Local energies for the Ising model in a tilted field on a triangle with a tail

The bonds ⟨ij⟩ are 1–2, 1–3, 2–3, 3–4. With Pauli matrices, H = Σ J ZᵢZⱼ − Σ h Xᵢ − Σ b Zᵢ. Enclose the lowest eigenvalue E₀ for
  (a) J = 1; h = 4 on site 3, 3 on site 4 and 1 elsewhere; b = 2 on sites 1, 2 and 1 elsewhere
  (b) J = −3 on 3–4 and 2 elsewhere; h = 1 on site 3 and 2 elsewhere; b = 2 on site 3, 3 on site 4 and 1 elsewhere

Bounds are rounded outwards (lower ones down, upper ones up). Percentages come from the rounded numbers as printed.

(a) No off-diagonal element is positive, so by Perron–Frobenius some ground state is nonnegative and has every symmetry. Up to the site permutation (1 2), the amplitudes (with their weights) are ψ₁ on ↑↑↑↑ (1), ψ₂ on ↓↑↑↑ (2), ψ₃ on ↑↑↓↑ (1), ψ₄ on ↑↑↑↓ (1), ψ₅ on ↓↓↑↑ (1), ψ₆ on ↓↑↓↑ (2), ψ₇ on ↓↑↑↓ (2), ψ₈ on ↑↑↓↓ (1), ψ₉ on ↓↓↓↑ (1), ψ₁₀ on ↓↓↑↓ (1), ψ₁₁ on ↓↑↓↓ (2), ψ₁₂ on ↓↓↓↓ (1). The weight w counts the configurations that share an amplitude. H is symmetric for the squared norm Σ wψ², and ⟨H⟩ = Σ wψ(Hψ)/Σ wψ². On the amplitudes, H acts as
  (Hψ)₁ = −2ψ₁ − 2ψ₂ − 4ψ₃ − 3ψ₄
  (Hψ)₂ = −ψ₁ − 2ψ₂ − ψ₅ − 4ψ₆ − 3ψ₇
  (Hψ)₃ = −4ψ₁ − 6ψ₃ − 2ψ₆ − 3ψ₈
  (Hψ)₄ = −3ψ₁ − 2ψ₄ − 2ψ₇ − 4ψ₈
  (Hψ)₅ = −2ψ₂ + 2ψ₅ − 4ψ₉ − 3ψ₁₀
  (Hψ)₆ = −4ψ₂ − ψ₃ − 2ψ₆ − ψ₉ − 3ψ₁₁
  (Hψ)₇ = −3ψ₂ − ψ₄ − 2ψ₇ − ψ₁₀ − 4ψ₁₁
  (Hψ)₈ = −3ψ₃ − 4ψ₄ − 2ψ₈ − 2ψ₁₁
  (Hψ)₉ = −4ψ₅ − 2ψ₆ + 6ψ₉ − 3ψ₁₂
  (Hψ)₁₀ = −3ψ₅ − 2ψ₇ + 2ψ₁₀ − 4ψ₁₂
  (Hψ)₁₁ = −3ψ₆ − 4ψ₇ − ψ₈ + 2ψ₁₁ − ψ₁₂
  (Hψ)₁₂ = −3ψ₉ − 4ψ₁₀ − 2ψ₁₁ + 10ψ₁₂
The row sums are −11, −11, −15, −11, −7, −11, −11, −11, −3, −7, −7, 1, so E₀ ≥ −15 (Gershgorin).

For any positive ψ, the lowest level is a weighted average of the entry-by-entry ratios Hψ/ψ, as the overlap of ψ with that nonnegative ground state shows. So the least ratio is a lower bound (Barta), while ⟨H⟩ is an upper bound. ψ = (3, 2, 4, 3, 1, 2, 2, 3, 1, 1, 2, 1) gives Hψ = (−35, −22, −49, −31, −9, −23, −22, −34, −5, −9, −14, −1), with ratios of about −11.67, −11, −12.25, −10.33, −9, −11.5, −11, −11.33, −5, −9, −7, −1. The least gives E₀ ≥ −49/4 = −12.25, and ⟨H⟩ = (−105 − 88 − 196 − 93 − 9 − 92 − 88 − 102 − 5 − 9 − 56 − 1)/(9 + 8 + 16 + 9 + 1 + 8 + 8 + 9 + 1 + 1 + 8 + 1) = −844/79 ≤ −10.6835.

ψ = (11, 6, 16, 9, 2, 6, 5, 10, 2, 2, 4, 2) gives Hψ = (−125, −64, −182, −101, −22, −66, −55, −112, −14, −20, −42, −2), with ratios of about −11.36, −10.67, −11.375, −11.22, −11, −11, −11, −11.2, −7, −10, −10.5, −1. The least gives E₀ ≥ −91/8 = −11.375, and ⟨H⟩ = (−1375 − 768 − 2912 − 909 − 44 − 792 − 550 − 1120 − 28 − 40 − 336 − 4)/(121 + 72 + 256 + 81 + 4 + 72 + 50 + 100 + 4 + 4 + 32 + 4) = −11.0975.

Hence −11.375 ≤ E₀ ≤ −11.0975, a gap of 5.4% of the trial energy's depth below the best unsymmetrized configuration (at −6). Numerically (uncertified) E₀ ≈ −11.1636, so the lower bound has 76% of the slack.

(b) Now
  (Hψ)₁ = −4ψ₁ − 4ψ₂ − ψ₃ − 2ψ₄
  (Hψ)₂ = −2ψ₁ − 10ψ₂ − 2ψ₅ − ψ₆ − 2ψ₇
  (Hψ)₃ = −ψ₁ − 2ψ₃ − 4ψ₆ − 2ψ₈
  (Hψ)₄ = −2ψ₁ + 8ψ₄ − 4ψ₇ − ψ₈
  (Hψ)₅ = −4ψ₂ − 8ψ₅ − ψ₉ − 2ψ₁₀
  (Hψ)₆ = −ψ₂ − 2ψ₃ − 2ψ₉ − 2ψ₁₁
  (Hψ)₇ = −2ψ₂ − 2ψ₄ + 2ψ₇ − 2ψ₁₀ − ψ₁₁
  (Hψ)₈ = −2ψ₃ − ψ₄ − 2ψ₈ − 4ψ₁₁
  (Hψ)₉ = −ψ₅ − 4ψ₆ + 10ψ₉ − 2ψ₁₂
  (Hψ)₁₀ = −2ψ₅ − 4ψ₇ + 4ψ₁₀ − ψ₁₂
  (Hψ)₁₁ = −2ψ₆ − ψ₇ − 2ψ₈ − 2ψ₁₂
  (Hψ)₁₂ = −2ψ₉ − ψ₁₀ − 4ψ₁₁ + 10ψ₁₂
The row sums are −11, −17, −9, 1, −15, −7, −5, −9, 3, −3, −7, 3, so E₀ ≥ −17.

ψ = (2, 4, 1, 1, 4, 1, 1, 1, 1, 1, 1, 1) gives Hψ = (−27, −55, −10, −1, −51, −10, −11, −9, 0, −9, −7, 3), with ratios −13.5, −13.75, −10, −1, −12.75, −10, −11, −9, 0, −9, −7, 3. The least gives E₀ ≥ −55/4 = −13.75, and ⟨H⟩ = (−54 − 440 − 10 − 1 − 204 − 20 − 22 − 9 − 9 − 14 + 3)/(4 + 32 + 1 + 1 + 16 + 2 + 2 + 1 + 1 + 1 + 2 + 1) = −195/16 = −12.1875.

ψ = (8, 16, 2, 2, 14, 2, 3, 1, 2, 3, 1, 1) gives Hψ = (−102, −212, −22, −13, −184, −26, −37, −12, −4, −29, −11, −1), with ratios of about −12.75, −13.25, −11, −6.5, −13.14, −13, −12.33, −12, −2, −9.67, −11, −1. The least gives E₀ ≥ −53/4 = −13.25, and ⟨H⟩ = (−816 − 6784 − 44 − 26 − 2576 − 104 − 222 − 12 − 8 − 87 − 22 − 1)/(64 + 512 + 4 + 4 + 196 + 8 + 18 + 1 + 4 + 9 + 2 + 1) ≤ −13.0036.

Hence −13.25 ≤ E₀ ≤ −13.0036, a gap of 8.2% of the trial energy's depth below the best unsymmetrized configuration (at −10). Numerically E₀ ≈ −13.0748, so the lower bound has 71% of the slack.